The one-dimensional exponential model of H₃

Three electrons on a continuous line repel by w(r) = exp(−r/2), in atomic units. Fixed nuclei of charges 1, 1 and 1 at x = −1.5, 0 and 1.5 attract each with v(x) = −exp(−|x + 1.5|/2) − exp(−|x|/2) − exp(−|x − 1.5|/2). E is the lowest doublet, and E′ the lowest quartet. Nuclear repulsion is not included.

Bounds, including those on v and orbital energies, are rounded outwards (lower ones down, upper ones up). Gaps come from the printed numbers.

Cutting the line at ±17 with Neumann conditions can only lower E, and v ≥ −0.001 outside. With one, two or three electrons out there, their repulsion dropped and the rest bounded as below, the energy is at least −2.609 − 0.001 = −2.610, −1.585 − 2 × 0.001 = −1.587 or −3 × 0.001 = −0.003. So a lower bound for |x| < 17 holds on the whole line, up to −2.610.

At the nuclei, v(0) = −exp(−0.75) − 1 − exp(−0.75) = −1.945 and v(1.5) = −exp(−1.5) − exp(−0.75) − 1 = −1.695. Inside the cuts, orbitals 1 to 6 have energies of at least −1.585, −1.107, −0.655, −0.327, −0.144, −0.031. Dropping w gives E ≥ −2 × 1.585 − 1.107 = −4.277.

A preliminary trial state gives E ≤ −2.97. Bazley's inequality w ≥ P[P(w + c)⁻¹P]⁻¹P − c holds for any projection P and shift c > 0. If P keeps the orbital products with energy under the cutoff −2.97 + 3c, all others stay at or above −2.97, and a finite matrix gives the bound. Projected singly, the pairs in the orbitals (1,1,2), even or odd under exchange, would trade means for harmonic means:
pair | number | ⟨w⟩ | 1/⟨1/(w + 0.1)⟩ − 0.1
(1,1) even | 1 | 0.610 | 0.527
(1,2) odd | 1.5 | 0.478 − 0.128 ≈ 0.350 | 0.296
(1,2) even | 0.5 | 0.478 + 0.128 ≈ 0.606 | 0.518
First order is about −4.277 + 0.610 + 1.5 × 0.350 + 0.5 × 0.606 ≈ −2.839. The cutoff −2.67 keeps 28 doublets and gives −3.002. The best trial state's main configurations in the first eight orbitals have these uncertified weights.
orbitals | energy | in that matrix's lowest state | in the best trial state
(1,1,2) | −2 × 1.585 − 1.107 = −4.277 | 0.8393 | 0.8257
(1,2,3) | −1.585 − 1.107 − 0.655 = −3.347 | 0.0803 | 0.0883
(1,1,4) | −2 × 1.585 − 0.327 = −3.497 | 0.0798 | 0.0793
(1,3,4) | −1.585 − 0.655 − 0.327 = −2.567 | left out | 0.0018
(2,2,4) | −2 × 1.107 − 0.327 = −2.541 | left out | 0.0015
(2,3,3) | −1.107 − 2 × 0.655 = −2.417 | left out | 0.0008
(1,1,6) | −2 × 1.585 − 0.031 = −3.201 | 0.0003 | 0.0005
all others | – | 0.0003 | 0.0021

Rayleigh–Ritz with walls at ±17 gives upper bounds, and gaps are relative to w's effect, 1.30.
c | cutoff | Neumann states | lower | upper | gap | time
0.1 | −2.67 | 28 | −3.002 | −2.966 | 2.8% | 0.13 s
0.3 | −2.07 | 72 | −2.983 | −2.971 | 0.92% | 0.16 s
0.7 | −0.87 | 394 | −2.9772 | −2.9740 | 0.25% | 0.35 s
1 | 0.03 | 987 | −2.9762 | −2.9744 | 0.14% | 1.1 s
So −2.9762 ≤ E ≤ −2.9744. Removing electrons in turn (the least spin is lowest, by Lieb–Mattis) leaves H₃⁺ in [−2.60874, −2.60863], costing 0.36566 to 0.36757, then H₃²⁺ in [−1.58469, −1.58468], costing 1.02394 to 1.02406.

The same method encloses the other state.
state | bound without w (inside the cuts) | main orbitals and weight | lower | upper | minus E
lowest quartet | −3.347 | (1,2,3), 80% | −2.51355 | −2.51282 | [0.46085, 0.46338]

Moving the three nuclei gives:
spacings | nuclear repulsion | that plus E | E′ − E
0.5, 0.5 | 2w(0.5) + w(1) = 2.1641 | [−1.3803, −1.3773] | [0.7599, 0.7641]
1, 1 | 2w(1) + w(2) = 1.5809 | [−1.6910, −1.6867] | [0.61298, 0.61819]
1.5, 1.5 | 2w(1.5) + w(3) = 1.16786 | [−1.8084, −1.8065] | [0.46085, 0.46338]
2, 2 | 2w(2) + w(4) = 0.8711 | [−1.8351, −1.8328] | [0.3206, 0.3244]
3, 3 | 2w(3) + w(6) = 0.4960 | [−1.7960, −1.7945] | [0.12181, 0.12389]
So along this path the total has a local minimum between (1.5, 1.5) and (3, 3).